Certifying the spin gap of an acyclic C₁₂H₁₄ dianion in the Hubbard model

The neutral parent is C₁₂H₁₄, with the SMILES [CH2]C(=C)C=CC=C(C=C)C([CH2])=C. Its 12 carbons, numbered in that order, have one π orbital each, and the 11 bonds are 1–2–3, 4–5–6–7–8–9, 10–11, 2–4, 7–10 and 10–12. The Hamiltonian is H = −t Σ hᵢⱼ + U Σ nᵢ↑nᵢ↓, where hᵢⱼ = Σσ (c†ᵢσ cⱼσ + h.c.) hops along a bond. Here t = 1 and U = 1.5, so energies are in units of t.

For 14 π electrons in this finite lattice model, E(S) is the lowest energy with total spin S. Which spin lies lowest, and by how much?

Bounds are rounded outwards (lower ones down, upper ones up). Gaps and ratios come from the rounded numbers.

The Hückel levels are ±2.139, ±1.858, ±1.281, ±1.097, ±0.358 and 0 (twice), so 14 free electrons close a shell below a gap of 0.358. The table has the first four of the six possible spins.

S | multiplets | free electrons | E(S) ≤ (Lanczos vector)
0 | 169,884 | −13.47 | −7.637
1 | 283,140 | −13.11 | −7.570
2 | 141,570 | −12.01 | −6.862
3 | 30,030 | −10.37 | −5.732

The trial states suggest Δ = E(1) − E(0) ≈ 0.067, but a positive lower bound on Δ needs a lower bound on E(1) above −7.637. We minimize ⟨H⟩ over moments for which ⟨A†B⟩ is a positive semidefinite matrix, and verify the dual solution in interval arithmetic. The sector enters as ⟨A†Z⟩ = 0 for Z = Σnᵢ − 14 and the total Sᶻ − S and S⁺, which annihilate a multiplet's top state. Moments are averaged over the four permutations of the atoms that preserve H. Rung 0 draws A and B from 1, cᵢσ, nᵢ, nᵢ↑nᵢ↓, cᵢ↑cᵢ↓ and the spins Sᵢ, and each later rung adds a family, all together with adjoints, spin-rotated images and i ↔ j.

rung | added | moments | seconds | E(0) ≥ | E(1) ≥ | Δ ≥ | Δ ≤
0 | – | 347 and 635 | 1.3 | −10.467 | −10.109 | −2.472 | 2.897
1 | nᵢ↓cᵢ↑ on the 12 atoms | 486 and 913 | 1.8 | −8.161 | −7.923 | −0.286 | 0.591
2 | Sᶻᵢcⱼ↑ + S⁻ᵢcⱼ↓ on the 11 bonds | 923 and 1816 | 7.7 | −7.869 | −7.761 | −0.124 | 0.299
3 | Sᶻᵢcₖ↑ + S⁻ᵢcₖ↓ on the 13 pairs i, k two bonds apart | 1696 and 3514 | 40 | −7.767 | −7.684 | −0.047 | 0.197

No rung proves Δ > 0: the last leaves 0.114 between the bounds on E(1), which is 1.7 times the expected gap. The differences of each rung's two lower bounds, 0.238, 0.108 and 0.083 from rung 1 on, are only estimates. At rung 2, a rotation-invariant mixture with only ⟨S²⟩ ≥ 2 has 923 moments and gives E(1) ≥ −7.869, a loss of 0.108. Keeping Sᶻ = 1 but dropping the condition on S⁺ gives −7.761, with no loss at these digits.

Some uncertified moments at rung 3, beside the symmetry-averaged trial states', are:

moment | S = 0, optimum | S = 0, trial | S = 1, optimum | S = 1, trial
⟨Sᶻ₁⟩ | 0.000 | 0.000 | 0.197 | 0.317
⟨Sᶻ₂⟩ | 0.000 | 0.000 | −0.018 | −0.046
⟨Sᶻ₄⟩ | 0.000 | 0.000 | 0.108 | 0.120
⟨Sᶻ₅⟩ | 0.000 | 0.000 | 0.015 | 0.015
⟨Sᶻ₆⟩ | 0.000 | 0.000 | 0.060 | 0.046
⟨Sᶻ₇⟩ | 0.000 | 0.000 | 0.064 | 0.082
⟨Sᶻ₈⟩ | 0.000 | 0.000 | −0.002 | −0.014
⟨Sᶻ₉⟩ | 0.000 | 0.000 | 0.113 | 0.130
⟨h₁₂⟩ | 1.200 | 1.214 | 1.171 | 1.154
⟨h₂₄⟩ | 0.873 | 0.841 | 0.914 | 0.956
⟨h₄₅⟩ | 1.355 | 1.491 | 1.280 | 1.259
⟨h₅₆⟩ | 1.147 | 1.026 | 1.193 | 1.225
⟨h₆₇⟩ | 1.201 | 1.375 | 1.111 | 1.136
⟨h₇₈⟩ | 0.989 | 0.868 | 1.023 | 1.012
⟨h₇,₁₀⟩ | 0.772 | 0.751 | 0.787 | 0.743
⟨h₈₉⟩ | 1.555 | 1.673 | 1.508 | 1.533
electrons per orbital at −0.358 | 1.933 | 1.918 | 1.945 | 1.958
electrons per orbital at 0.000 | 1.656 | 1.929 | 1.450 | 1.481
electrons per orbital at 0.358 | 0.646 | 0.143 | 0.991 | 1.009
electrons per orbital at 1.097 | 0.069 | 0.060 | 0.095 | 0.055

For other values of U the first rungs give these lower bounds on Δ.

U | E(0) ≤ | E(1) ≤ | difference | rung 1 | rung 2
1 | −9.461 | −9.319 | 0.142 | −0.028 | 0.043
2 | −5.923 | −5.911 | 0.012 | −0.557 | −0.276
4 | −0.047 | −0.040 | 0.007 | −1.284 | −0.573
8 | 9.622 | 9.631 | 0.009 | −1.935 | −0.741
16 | 26.747 | 26.752 | 0.005 | −2.361 | −0.866